Barta's bound for the XXZ model on a 14-site fragment of the triangular lattice

For 14 spins 1/2, H = Σ (−SᵢˣSⱼˣ − SᵢʸSⱼʸ + 0.5 SᵢᶻSⱼᶻ) over 17 bonds: the path 1–2–…–8, the path 9–10–…–14, 1–3, 2–4, 7–9, 11–13, 12–14. Bound the lowest energy E with total Sᶻ = 0, and the step from E to the lowest energy with Sᶻ = 1.

Bounds are rounded outwards (lower ones down, upper ones up) unless marked “about”, and the stars' minima are rounded down. Errors and the step's range come from the printed bounds.

Every exchange element is −1/2, though the graph has odd loops, so E ≥ min Hψ/ψ for any ψ > 0 on the 3432 configurations with 7 spins down. If a counts antiparallel bonds, ψ = 1 has Hψ/ψ = 2.125 − 0.75a. As a is at most 15 and averages 17×2×7×7/(14×13) = 119/13, −9.125 ≤ E ≤ −4.740.

Take ψ = tᵃ with t = 1.26. Exchanging an antiparallel bond's spins adds −½t^(the change in a) to the diagonal energy. The worst configuration at each a:
a | configurations | down spins of the worst | Hψ/ψ
15 | 2 | {2,3,5,7,10,12,13} | −1.625 − ½(4t⁻¹ + 7t⁻² + 4t⁻³) ≥ −6.417
14 | 16 | {1,4,6,8,9,11,12} | −1.375 − ½(t + 2 + 3t⁻¹ + 5t⁻² + 3t⁻³) ≥ −6.521
13 | 72 | {2,4,6,8,9,11,12} | −1.125 − ½(2t + 4 + 2t⁻¹ + 3t⁻² + 2t⁻³) ≥ −6.624
12 | 268 | {1,4,5,8,9,11,12} | −0.875 − ½(t² + t + 5 + 4t⁻¹ + t⁻²) ≥ −6.702
11 | 514 | {2,3,6,7,9,12,13} | −0.625 − ½(3t² + 4 + 4t⁻¹) ≥ −6.594
10 | 708 | {1,4,5,8,10,11,12} | −0.375 − ½(4t² + t + 3 + 2t⁻¹) ≥ −6.474
9 | 686 | {2,4,5,8,10,11,12} | −0.125 − ½(5t² + 2t + 2) ≥ −6.354
8 | 516 | {2,3,4,8,10,11,12} | 0.125 − ½(t³ + 3t² + 3t + 1) ≥ −5.647
7 | 324 | {2,3,4,8,11,12,13} | 0.375 − ½(2t³ + t² + 4t) ≥ −4.940
6 | 176 | {2…6,10,11} | 0.625 − ½(t³ + 3t² + 2t) ≥ −4.017
5 | 78 | {2,3,4,7,8,9,10} | 0.875 − ½(3t³ + 2t) ≥ −3.386
4 | 48 | {1,2,3,7,8,9,10} | 1.125 − ½(2t³ + 2t²) ≥ −2.463
3 | 20 | {1,2,3,4,7,8,9} | 1.375 − ½(2t³ + t²) ≥ −1.420
2 | 4 | {1…7} | 1.625 − ½(t + 1) ≥ 0.495
So E ≥ −6.702. Raising t worsens the row a = 12, and lowering it a = 13. Numerically, those values of a hold 28% and 22% of the true state's weight.

For comparison, a star of d bonds with Sᶻ = m has its lowest level at −Δ/4 − ½√((d+1)²/4 + (Δ² − 1)m²) if |m| ≤ (d − 1)/2, where Δ = 0.5 is the zz coupling. Its polarized states, at Δd/4, lie higher. H is half the sum of the stars of 1, 2 and 3 bonds around every site, with the minima −0.125 − 2/4, −0.125 − ½√(1.5² − 0.75×0.5²) and −0.125 − 4/4, so E ≥ ½(−0.625 − 6×0.844 − 7×1.125) = −6.782.

The eigenvector certifies −6.14220 ≤ E ≤ −6.14219. Barta's and Rayleigh's bounds, each optimized, with parameters counted after symmetry and errors relative to that upper end:
  tᵃ (1 parameter): −6.702 (9.1%) and −5.779 (5.9%)
  a factor per bond (7 parameters): −6.483 (5.5%) and −5.852 (4.7%)
  + pairs at distance 2 (13 parameters, 0.1 s): −6.284 (2.3%) and −6.072 (1.1%)
  + all pairs (30 parameters, 0.2 s): −6.191 (0.79%) and −6.14191 (0.0046%)
Rayleigh's best t is about 1.471, and at its unrounded value Barta's bound is about −8.0.

With 6 spins down, such functions give [−5.926, −5.8623]. So by them alone the step lies between −5.926 + 6.14191 = 0.21591 and −5.8623 + 6.191 = 0.3287. That sector's eigenvector certifies [−5.86526, −5.86525], and the two eigenvectors narrow the difference to [0.27693, 0.27695].